A waveguide of width 3 with one bulge

x | 0 | 6 | 12 | 14 | 20 | 22
ceiling | 3 | 4 | 1 | 2 | 0 | 0
floor | 0 | 0 | 0 | −1 | −2 | −3

Two hard walls run straight between these heights, and level beyond them. Bound the eigenvalues λₙ of −∇² below the continuum.

Bounds are rounded outwards (lower ones down, upper ones up), and all levels with the potential V are rounded down. Gaps and percentages come from the printed numbers.

The continuum's edge is π²/9 = 1.096623. A cross-section of width w costs at least V = π²/w², so the lowest level of −f″ + Vf is a lower bound. Trial states f(x) times the local transverse ground state instead see W = V + (π²(a² + ab + b²)/3 + (a − b)²/4)/w², where a and b are the floor's and ceiling's slopes. So every level of −f″ + Wf is an upper bound (Born–Huang).

x | w | a, b | Ww²
0 to 6 | 3 to 4 | 0, 1/6 | 109π²/108 + 1/144 = 9.968
6 to 12 | 4 to 1 | 0, −1/2 | 13π²/12 + 1/16 = 10.75
12 to 14 | 1 to 3 | −1/2, 1/2 | 13π²/12 + 1/4 = 10.94
14 to 20 | 3 to 2 | −1/6, −1/3 | 115π²/108 + 1/144 = 10.52
20 to 22 | 2 to 3 | −1/2, 0 | 13π²/12 + 1/16 = 10.75

At the energy edge − κ², the solution that decays on the left starts with f′/f = κ. By Sturm, a level lies lower exactly if f has a node or ends with f′/f < −κ. In unit steps, integrate with each step's least V at κ = 0.55, and with its largest W at κ = 0.41. The integration carries unrounded values.

to x | w there | least V | f′/f | largest W | f′/f
1 | 19/6 | 0.984 | 0.480 | 1.108 | 0.417
2 | 10/3 | 0.888 | 0.390 | 0.994 | 0.342
3 | 7/2 | 0.806 | 0.289 | 0.897 | 0.230
4 | 11/3 | 0.734 | 0.176 | 0.814 | 0.090
5 | 23/6 | 0.672 | 0.041 | 0.741 | −0.101
6 | 4 | 0.617 | −0.142 | 0.678 | −0.420
7 | 7/2 | 0.617 | −0.389 | 0.878 | −0.823
8 | 3 | 0.806 | −0.616 | 1.195 | −2.380
9 | 5/2 | 1.097 | −0.774 | 1.721 | node
10 | 2 | 1.579 | −0.383 | 2.689 | –
11 | 3/2 | 2.467 | 0.979 | 4.780 | –
12 | 1 | 4.386 | 1.868 | 10.755 | –
13 | 2 | 2.467 | 1.329 | 10.942 | –
14 | 3 | 1.097 | 0.726 | 2.736 | –
15 | 17/6 | 1.097 | 0.603 | 1.310 | –
16 | 8/3 | 1.229 | 0.644 | 1.479 | –
17 | 5/2 | 1.388 | 0.742 | 1.683 | –
18 | 7/3 | 1.579 | 0.860 | 1.932 | –
19 | 13/6 | 1.813 | 0.988 | 2.240 | –
20 | 2 | 2.102 | 1.127 | 2.629 | –
21 | 5/2 | 1.579 | 0.923 | 2.689 | –
22 | 3 | 1.097 | 0.651 | 1.721 | –

The first ends above −0.55 with no node, so no level is below 0.7941. The second has a node, so λ₁ ≤ 0.9286. These and finer steps give these levels, where with V only the first is a bound:

step | levels with V | with W
1 | 0.7959, 1.0746 | 0.9193
1/4 | 0.8300, 1.096326 | 0.8761
1/32 | 0.8410 | 0.8647

Cutting off a lead 1.5 widths down with a Robin wall of coefficient κ leaves a tail that costs at least its threshold minus κ². So λₙ is at least the smaller of that and the cut region's n-th level, which finite elements bound by Lehmann–Goerisch. The same functions, with tails that decay at the rate κ, give upper bounds. Binding is the edge minus the upper bound.

n | κ | lower | upper | binding/edge | gap/binding
1 | 0.4882 | 0.858213 | 0.858215 | 21.7% | 0.00084%

Neumann cuts at x = 0 and 22 leave level 2 at or above 1.129, so exactly one level lies below the edge. Of the binding energy of λ₁, in steps of 1/32, V gives 107%, and W gives 97%.